Local-energy lower bounds in the S sector of charges −1, −1, +3 with masses 4, 1, 1

Particles 1, 2 and 3 have charges −1, −1, +3 and masses 4, 1, 1, and move in continuous space. With ħ = 1,
H = p₁²/8 + p₂²/2 + p₃²/2 − 3/r₁ − 3/r₂ + 1/r₁₂,
where r₁ and r₂ are measured from particle 3 and p₃ = −p₁ − p₂.
The S sector has L = 0 and even parity. Its continuum starts at E∞ = −3.6, the 1s energy of the pair (1, 3), whose reduced mass is 0.8. Bound the bottom E₁ of its spectrum from below without knowing any higher level, with gaps relative to the binding energy B = E∞ − E₁.

Bounds and the final range are rounded outwards (lower ends down, upper ends up). Gaps come from the printed numbers.

Barta's inequality. Take φ = exp(−S), which needn't be normalizable. Writing ψ = φf gives ⟨H⟩ = ∫ |φ|² Σᵢ|∇ᵢf|²/(2mᵢ) + ⟨Hφ/φ⟩, so E₁ is at least the infimum of the local energy Hφ/φ = V + Σᵢ(ΔᵢS − |∇ᵢS|²)/(2mᵢ). The poles of the potential V cancel if S's slope in each distance is exactly that pair's reduced mass times its attraction, here 0.8 × 3, 0.5 × 3 and −0.8 × 1. That gives S₀ = 2.4r₁ + 1.5r₂ − 0.8r₁₂ and, with θᵢ the angle at particle i,
Hφ/φ = −6.25 + 0.48 cos θ₁ + 1.2 cos θ₂ − 3.6 cos θ₃.
This is least on a straight line, since a stationary triangle would need all three cosines' coefficients to share a strict sign. With particle 1, 2 or 3 in the middle it is −9.13, −10.57 or −0.97, so E₁ ≥ −10.57. Dropping the repulsion and p₃² gives −22.5, which is worse. From above, 126 Hylleraas terms give E₁ ≤ −5.0659, which sets the scale B ≈ 1.466.

Cubic corrections. Take S = S₀ + P/(ℓ² + r₁² + r₂²) with ℓ = 1, where the cubic P leaves those slopes unchanged wherever two particles meet. Hφ/φ is concave in P, so the best P solves a convex problem. Its terms were dropped one at a time, always the one least missed on a sample of triangles. The table admits them in the reverse order, and gives the best bound so far:
term added | E₁ ≥ | gap/B
r₁₂² | −10.57 | 3.8
r₁³ | −10.24 | 3.5
r₂³ | −8.8 | 2.5
r₂(r₁² − r₁₂²) | −8.07 | 2.0
[r₁r₂(r₁ + r₂ − r₁₂) + r₁₂(r₁² + r₂²)/2] | −8.05 | 2.0
r₁(r₂² − r₁₂²) | −7.94 | 2.0
r₁₂³ | −7.02 | 1.3
r₁² | −6.89 | 1.2
r₂² | −6.75 | 1.1
r₁₂(r₁² − r₂²) | −6.74 | 1.1
With all the terms, ℓ = 0.2 gives −7.95, ℓ = 0.5 gives −7.22, ℓ = 3 gives −7.17 and ℓ = 6 gives −8.39.

Certificates. Clearing denominators turns Hφ/φ − E into a polynomial of degree 11, and its Bernstein coefficients are checked to be nonnegative on boxes of size and shape that cover all triangles, however large. With P's coefficients rounded, which can cost a little,
P = r₁₂² − 0.91r₁³ − 0.65r₂³ proves E₁ ≥ −8.86;
P = 1.1r₁₂² − 1.22r₁³ − 1.22r₂³ − 0.846r₁₂³ − 1.14r₁(r₂² − r₁₂²) − 1.24r₂(r₁² − r₁₂²) + 1.65[r₁r₂(r₁ + r₂ − r₁₂) + r₁₂(r₁² + r₂²)/2] proves E₁ ≥ −7.03;
P = 0.65r₁² + 0.34r₂² + 1.1r₁₂² − 1.3r₁³ − r₂³ − 0.66r₁₂³ − 0.89r₁(r₂² − r₁₂²) − r₂(r₁² − r₁₂²) + 1.2[r₁r₂(r₁ + r₂ − r₁₂) + r₁₂(r₁² + r₂²)/2] proves E₁ ≥ −6.84. On a few triangles, the local energy of S₀ compares as follows with that for the last P, whose three parts use the unrounded slopes:
r₁, r₂, r₁₂ | Hφ/φ for S₀ | S's three slopes | V | terms linear in S | quadratic term | Hφ/φ
0.3, 0.6, 0.9 | −1.0 | 2.50, 1.26, 0.573 | −13.889 | 13.974 | −3.636 | −3.551
0.3, 1.5, 1.8 | −1.0 | 2.51, 0.370, 0.628 | −11.4 | 10.8 | −4.0 | −4.6
0.6, 0.3, 0.3 | −10.6 | 2.07, 1.52, −0.0854 | −11.7 | 14.1 | −8.2 | −5.8
0.6, 0.9, 1.2 | −4.0 | 2.14, 0.838, 0.714 | −7.5 | 5.0 | −4.2 | −6.7
0.6, 3, 3 | −5.4 | 2.48, 0.228, 0.497 | −5.7 | 5.4 | −4.3 | −4.6
1.2, 1.5, 0.3 | −9.1 | 2.08, 0.937, −0.357 | −1.167 | 2.215 | −5.478 | −4.430
1.5, 0.6, 1.2 | −8.5 | 1.07, 1.52, 0.563 | −6.17 | 6.33 | −4.15 | −3.99
1.8, 2.4, 3 | −5.0 | 1.72, 0.607, 0.501 | −2.6 | 1.1 | −2.8 | −4.3

What holds the cubic bound down at ℓ = 1. The dual optimum (uncertified) is a distribution over the triangles where Hφ/φ is least. Each row merges nearby triangles and shows the heaviest:
weight | r₁, r₂, r₁₂
47% | 0.62, 0.80, 1.11
20% | infinitely large, as 1.00 : 1.00 : ≈ 0 (flat)
15% | 0.405, 0.405, ≈ 0 (flat)
11% | 0.018, 0.699, 0.681 (flat)
5% | 0.710, ≈ 0, 0.710 (flat)
2% | infinitely large, as 1.00 : ≈ 0 : 1.00 (flat)
< 1% | all others

Higher degrees. Take S = S₀ + P/(ℓ² + r₁² + r₂²)ⁿ, with P of degree 2n + 1 and ℓ from a coarse scan:
n | coefficients | ℓ | E₁ ≥ | gap/B | seconds
1 | 10 | 1 | −6.74 | 1.1 | 0.7
2 | 40 | 1 | −5.275 | 0.14 | 4
3 | 98 | 0.8 | −5.102 | 0.025 | 30
So −5.102 ≤ E₁ ≤ −5.0659. The binding energy lies between 1.4659 and 1.5020.